The magnetization curve of the spin-(½, 3/2, ½) Heisenberg three-leg ladder

Each cell n ∈ ℤ has spins aₙ, bₙ and cₙ of lengths ½, 3/2 and ½ (ħ = 1), and

H = H₀ − h Sᶻ_total, with H₀ = Σₙ [aₙ·aₙ₊₁ + bₙ·bₙ₊₁ + cₙ·cₙ₊₁ + 0.75 (aₙ·bₙ + bₙ·cₙ)].

Bound M, the ground state's Sᶻ per cell, for h ≥ 0.

Bounds on energies, M and h are rounded outwards (lower ones down, upper ones up). Widths come from the printed bounds.

Let e(h) be the ground-state energy per cell. At h = 4.8, the translates of

K = a₁·a₂ + b₁·b₂ + c₁·c₂ + 0.375 a₁·b₁ + 0.375 a₂·b₂ + 0.375 b₁·c₁ + 0.375 b₂·c₂ − 2.4 aᶻ₁ − 2.4 aᶻ₂ − 2.4 bᶻ₁ − 2.4 bᶻ₂ − 2.4 cᶻ₁ − 2.4 cᶻ₂

add up to H. The lowest sectors of K begin at −8.707 for total Sᶻ = 2 (32 states), −9.36105 for 3 (17), −9.210 for 4 (6) and −8.125 for 5 (1). So e(4.8) ≥ −9.362.

Below, L ≤ e comes in the same way from clusters of up to nine spins, with optimized weights. These are separate certificates, which are not printed, and L(4.8) = −9.149 improves on the bound from K. A matrix-product state with ⟨H₀⟩ ≤ ε and magnetization m (both rounded safely) gives e ≤ U = ε − hm, rounded up. Reversing all spins shows that M ≥ 0 for h > 0. A ground state at h is a trial state at h′, so (h′ − h)M ≤ U(h) − L(h′), and the best h′ on each side gives the last column. A cluster certificate proves M = 2.5 for h > 6.970.

h | ε | m | U | L | proved M
0 | −4.6834 | 0 | −4.6834 | −4.942 | within ±0.40
0.6 | −4.6252 | 0.183 | −4.735 | −5 | 0 to 0.61
1.2 | −4.4204 | 0.4093 | −4.9115 | −5.159 | 0 to 0.84
1.8 | −4.0543 | 0.6529 | −5.2295 | −5.46 | 0.19 to 1.08
2.4 | −3.525 | 0.905 | −5.697 | −5.919 | 0.44 to 1.31
3 | −2.8548 | 1.1534 | −6.315 | −6.52301 | 0.71 to 1.54
3.6 | −2.0953 | 1.3839 | −7.0773 | −7.26 | 0.96 to 1.73
4.2 | −1.2862 | 1.5916 | −7.9709 | −8.153 | 1.20 to 1.90
4.8 | −0.433 | 1.7814 | −8.9837 | −9.149 | 1.43 to 2.06
5.4 | 0.4806 | 1.9606 | −10.1066 | −10.249 | 1.62 to 2.21
6 | 1.4765 | 2.1353 | −11.3353 | −11.449 | 1.82 to 2.33
6.6 | 2.5852 | 2.3112 | −12.6687 | −12.749 | 2.03 to 2.43
7.2 | 3.875 | 2.5 | −14.125 | −14.125 | 2.5

The trial magnetization rises at every step of this grid until it saturates.

At h = 3.6, the rows 2.4 and 4.8 give (−5.919 + 7.0773)/1.2 ≤ M ≤ (−7.0773 + 9.149)/1.2. That interval depends on the cluster (a run of sites in the order a₁, b₁, c₁, a₂, …) as follows.

best of up to three clusters of each length, by the sum of both L | L(2.4) | L(4.8) | M(3.6) | width, as a part of saturation | time
a₁…c₂ | −6.308 | −9.362 | 0.64 to 1.91 | 51% | 0.1 s
b₁…b₃ | −5.977 | −9.166 | 0.91 to 1.75 | 34% | 0.6 s
a₁…b₃ | −5.945 | −9.157 | 0.94 to 1.74 | 32% | 1 s
first table (up to 9 spins) | −5.919 | −9.149 | 0.96 to 1.73 | 31% | 3 s

The rounded table can't prove an exactly flat plateau, but it limits how wide one can be. A state of magnetization M has ⟨H₀⟩ ≥ L + hM for every row of the first table. To be a ground state it must lie at or below every trial energy, which is possible only between the fields listed here for chosen values of M.

M | ⟨H₀⟩ ≥ | lowest h | highest h
1/2 | −4.559 | (−4.559 + 4.6834)/0.5 ≥ 0.24 | (−3.525 + 4.559)/(0.905 − 0.5) ≤ 2.56
3/2 | −1.853 | (−1.853 + 2.8548)/(1.5 − 1.1534) ≥ 2.89 | (−0.433 + 1.853)/(1.7814 − 1.5) ≤ 5.05